He⁺ in a spherical cavity with a screening cloud: hypervirial bounds

In atomic units, H = −½∇² − 2/r + 0.3 − 0.004r² acts in the 3D continuum region r < 5, with ψ = 0 at r = 5. The terms after the first two are the potential of a uniform cloud of charge −1 that fills the ball. Use moments of the density to locate E, the second level with ℓ = 2, and its force on the wall at r = R = 5, meaning −∂E/∂R at fixed potential. Levels are counted within that sector.

Bounds, including intermediate ones, are rounded outwards (lower ones down, upper ones up). Gaps come from the printed numbers.

With r = 5x and e = 50E, u = r × (radial function) obeys −u″ + Qu = eu, where Q = 6/x² − 20/x + 15 − 5x². Let ∫u² dx = 1 and w = u′(1)². For g(0) = 0, the commutator with g∂ + ∂g gives ⟨Dg⟩ = g(1)w, where Dg = ½g‴ + 2(e − Q)g′ − Q′g. So
  g = x: w = 2e + 20⟨1/x⟩ − 30 + 20⟨x²⟩
  g = x²: w = 4e⟨x⟩ − 12⟨1/x⟩ + 60 − 60⟨x⟩ + 30⟨x³⟩
  g = x³: w = 6e⟨x²⟩ − 21 + 100⟨x⟩ − 90⟨x²⟩ + 40⟨x⁴⟩
  g = x⁴: w = 8e⟨x³⟩ − 24⟨x⟩ + 140⟨x²⟩ − 120⟨x³⟩ + 50⟨x⁵⟩
  g = x⁵: w = 10e⟨x⁴⟩ − 18⟨x²⟩ + 180⟨x³⟩ − 150⟨x⁴⟩ + 60⟨x⁶⟩
  g = x⁶: w = 12e⟨x⁵⟩ + 220⟨x⁴⟩ − 180⟨x⁵⟩ + 70⟨x⁷⟩
  g = x⁷: w = 14e⟨x⁶⟩ + 33⟨x⁴⟩ + 260⟨x⁵⟩ − 210⟨x⁶⟩ + 80⟨x⁸⟩
  g = x⁸: w = 16e⟨x⁷⟩ + 84⟨x⁵⟩ + 300⟨x⁶⟩ − 240⟨x⁷⟩ + 90⟨x⁹⟩
If Dg > 0 inside and g(1) ≤ 0, the two sides have opposite signs, so no level has that e. Dg is linear in e, so checking two energies excludes all between. The windows below are placed knowing the levels, from local-energy bounds.

g = x + 45x³ − 653x⁴ + 2314x⁵ − 3459x⁶ + 2356x⁷ − 604x⁸ has g(1) = 0 and
  x·Dg = e(2x + 270x³ − 5224x⁴ + 23140x⁵ − 41508x⁶ + 32984x⁷ − 9664x⁸) + 20 − 975x + 20172x² − 137102x³ + 494880x⁴ − 1028532x⁵ + 1151794x⁶ − 537120x⁷ − 97170x⁸ + 188480x⁹ − 54360x¹⁰.
At e = 24 that is 20 − 927x + 20172x² − 130622x³ + 369504x⁴ − 473172x⁵ + 155602x⁶ + 254496x⁷ − 329106x⁸ + 188480x⁹ − 54360x¹⁰, which stays above 0.57 on 0 < x < 1, coming closest near x = 0.74.
At e = 28 that is 20 − 919x + 20172x² − 129542x³ + 348608x⁴ − 380612x⁵ − 10430x⁶ + 386432x⁷ − 367762x⁸ + 188480x⁹ − 54360x¹⁰, which stays above 3.3 on 0 < x < 1, coming closest near x = 0.78.
This excludes 24 ≤ e ≤ 28.

g = 2x − 37x² + 329x³ − 1599x⁴ + 4366x⁵ − 6864x⁶ + 6169x⁷ − 2947x⁸ + 581x⁹ has g(1) = 0 and
  x·Dg = e(4x − 148x² + 1974x³ − 12792x⁴ + 43660x⁵ − 82368x⁶ + 86366x⁷ − 47152x⁸ + 10458x⁹) + 484 − 9189x + 73496x² − 332018x³ + 976650x⁴ − 1948243x⁵ + 2511962x⁶ − 1826994x⁷ + 424340x⁸ + 336650x⁹ − 265230x¹⁰ + 58100x¹¹.
At e = 35 that is 484 − 9049x + 68316x² − 262928x³ + 528930x⁴ − 420143x⁵ − 370918x⁶ + 1195816x⁷ − 1225980x⁸ + 702680x⁹ − 265230x¹⁰ + 58100x¹¹, which stays above 0.4 on 0 < x < 1, coming closest near x = 0.46.
At e = 41 that is 484 − 9025x + 67428x² − 251084x³ + 452178x⁴ − 158183x⁵ − 865126x⁶ + 1714012x⁷ − 1508892x⁸ + 765428x⁹ − 265230x¹⁰ + 58100x¹¹, which stays above 0.13 on 0 < x < 1, coming closest near x = 0.39.
This excludes 35 ≤ e ≤ 41.

Local-energy bounds show that the second level is the only one between e = 41 and 86, with the next Δ ≈ 63.8 higher. For each degree of g, linear programs extend chains of excluded windows inwards from those two values until the steps become small, each aimed part of the way to the known level and checked exactly. On what is left, any g with g(1) = 1 puts w between the extremes of Dg.
degree | new windows | e ≥ | e ≤ | gap/Δ | w ≥ | w ≤ | seconds
4 | 0 | 41 | 86 | 0.71 | – | – | 0.05
6 | 0 | 41 | 86 | 0.71 | – | – | 0.05
8 | 0 | 41 | 86 | 0.71 | – | – | 0.09
10 | 4 | 49 | 86 | 0.58 | – | – | 0.2
12 | 15 | 52.5 | 55.3 | 0.044 | 126.0 | 131.7 | 0.6
14 | 14 | 53.53 | 53.84 | 0.0049 | 128.14 | 128.78 | 0.8
16 | 16 | 53.632 | 53.660 | 4.4e-4 | 128.354 | 128.410 | 0.9
The best of these give 1.07264 ≤ E ≤ 1.07320, and the force w/(2R³) = w/250 lies between 0.51341 and 0.51364.

The eigenfunction has e ≈ 53.6, ⟨1/x⟩ ≈ 2.187, ⟨x⟩ ≈ 0.5605 and ⟨x²⟩ ≈ 0.3672 (uncertified), so the first relation reads w ≈ 107.2 + 43.7 − 30.0 + 7.3 ≈ 128.